Bounds on the addition energy of a seven-site cluster with 13 bonds in the Hubbard model

The seven sites have one orbital each, and the 13 bonds are 1–2–…–7, 1–7, 2–4, 2–6, 2–7, 3–7, 4–6 and 4–7. The Hamiltonian is H = −t Σ hᵢⱼ + U Σ nᵢ↑nᵢ↓, where hᵢⱼ = Σσ (c†ᵢσ cⱼσ + h.c.) hops along a bond. Here t = 1 and U = 6, so energies are in units of t.

E(N) is the lowest energy of this finite lattice model with N electrons and any spin. We bound Δ = E(9) + E(7) − 2E(8).

Bounds are rounded outwards (lower ones down, upper ones up). Differences and percentages come from the printed numbers.

The one-electron levels are −4.0667, −1.0616, −0.2057, 0.7102, 1, 1.4786 and 2.1452, so eight free electrons close a shell below a gap of 0.2898. Site by site, the frontier orbitals are (0.47, −0.17, 0.22, 0.18, 0.56, −0.58, −0.17) at 0.7102 and (0, 0.71, 0, 0, 0, 0, −0.71) at 1.

energy | N = 7 | N = 8 | N = 9 | second difference
free electrons | −9.9578 | −9.2476 | −8.2476 | 0.2898
least interaction energy | 0 | 6 | 12 | 0
best determinant found (upper bounds) | −2.962 | 1.251 | 6.757 | 1.293
Lanczos vector (upper bounds) | −3.483 | 0.692 | 6.287 | 1.420

The Lanczos vectors have spins 1/2, 0 and 1/2. To prove Δ > 0, lower bounds on E(7) and E(9) must add up to more than 2×(0.692) = 1.384. For each N we minimize ⟨H⟩ over moments for which ⟨A†B⟩ is a positive semidefinite matrix and ⟨A†(Σnᵢ − N)⟩ = 0, averaging over the symmetry (2↔7), and verify the dual solution in interval arithmetic. For N = 7 and 9 every multiplet has a member with total Sᶻ = ½, so that is fixed too. Rung 0 draws A and B from 1, cᵢσ, nᵢ, nᵢ↑nᵢ↓, cᵢ↑cᵢ↓ and the spins Sᵢ, and each later rung adds a family, all together with adjoints, spin-rotated images and i ↔ j.

rung | added | most moments | seconds | E(7) ≥ | E(8) ≥ | E(9) ≥ | Δ ≥ | Δ ≤
0 | – | 223 | 0.2 | −9.550 | −2.943 | 3.814 | −7.120 | 8.690
1 | nᵢ↓cᵢ↑ on the 7 sites | 317 | 0.2 | −4.994 | −0.636 | 5.087 | −1.291 | 4.076
2 | Sᶻᵢcⱼ↑ + S⁻ᵢcⱼ↓ on the 13 bonds | 934 | 1.3 | −3.961 | 0.311 | 5.838 | 0.493 | 2.182
3 | Sᶻᵢcₖ↑ + S⁻ᵢcₖ↓ on the 7 pairs i, k two bonds apart | 1579 | 4.1 | −3.785 | 0.384 | 5.953 | 0.784 | 2.036
4 | nᵢcⱼ↑ on the 13 bonds | 2561 | 19 | −3.757 | 0.444 | 6.008 | 0.867 | 1.916
5 | c†c and cc on all 21 pairs (the D, Q and G conditions) | 3160 | 29 | −3.726 | 0.458 | 6.042 | 0.932 | 1.888
6 | S⁺ᵢcⱼ↓ on the 13 bonds | 4071 | 63 | −3.705 | 0.462 | 6.059 | 0.970 | 1.880

Rung 2 is the first to prove Δ > 0. By the last, eight electrons are favoured over both 7 and 9 for every chemical potential between 0.692 + 3.705 = 4.397 and 6.059 − 0.692 = 5.367. From rung 2 on, the interaction provably widens the free gap of 0.2898. The last brackets on the three energies are 0.222, 0.230 and 0.228 wide, which makes that on Δ 0.910 wide, or 64% of the trial states' |Δ|.

Rung 4 gives these bounds when it is told less about the sector.

rung 4 with | E(7) ≥ | E(8) ≥ | E(9) ≥ | Δ ≥ | Δ ≤
no condition on Sᶻ | −3.798 | 0.444 | 5.999 | 0.817 | 1.916
only ⟨Σnᵢ⟩ = N | −3.798 | 0.443 | 5.999 | 0.817 | 1.918

These are some of the last rung's uncertified moments, with the symmetry-averaged trial states' in brackets.

moment | N = 7 | N = 8 | N = 9
⟨n₁⟩ | 0.999 (0.994) | 1.097 (1.053) | 1.387 (1.473)
⟨n₂⟩ | 1.020 (1.035) | 1.149 (1.138) | 1.224 (1.219)
⟨n₃⟩ | 0.986 (0.974) | 1.161 (1.188) | 1.303 (1.263)
⟨n₄⟩ | 0.996 (1.007) | 1.139 (1.127) | 1.251 (1.213)
⟨n₅⟩ | 0.992 (0.979) | 1.142 (1.164) | 1.306 (1.284)
⟨n₆⟩ | 0.988 (0.975) | 1.163 (1.192) | 1.304 (1.329)
Σ⟨nᵢ↑nᵢ↓⟩ | 0.468 (0.473) | 1.211 (1.248) | 2.102 (2.142)

Around other electron numbers, rung 4 gives:

N | E(N) ≥ | E(N) ≤ | Δ ≥ | trial Δ | Δ ≤
4 | −8.313 | −8.266 | – | – | –
5 | −7.694 | −7.614 | 0.843 | 1.152 | 1.312
6 | −6.072 | −5.810 | 0.169 | 0.523 | 1.047
7 | −3.757 | −3.483 | 1.338 | 1.848 | 2.396
8 | 0.444 | 0.692 | 0.867 | 1.420 | 1.916
9 | 6.008 | 6.287 | 0.092 | 0.503 | 1.061
10 | 12.222 | 12.385 | 0.035 | 0.329 | 0.655
11 | 18.797 | 18.812 | 0.683 | 0.848 | 0.878
12 | 26.085 | 26.087 | – | – | –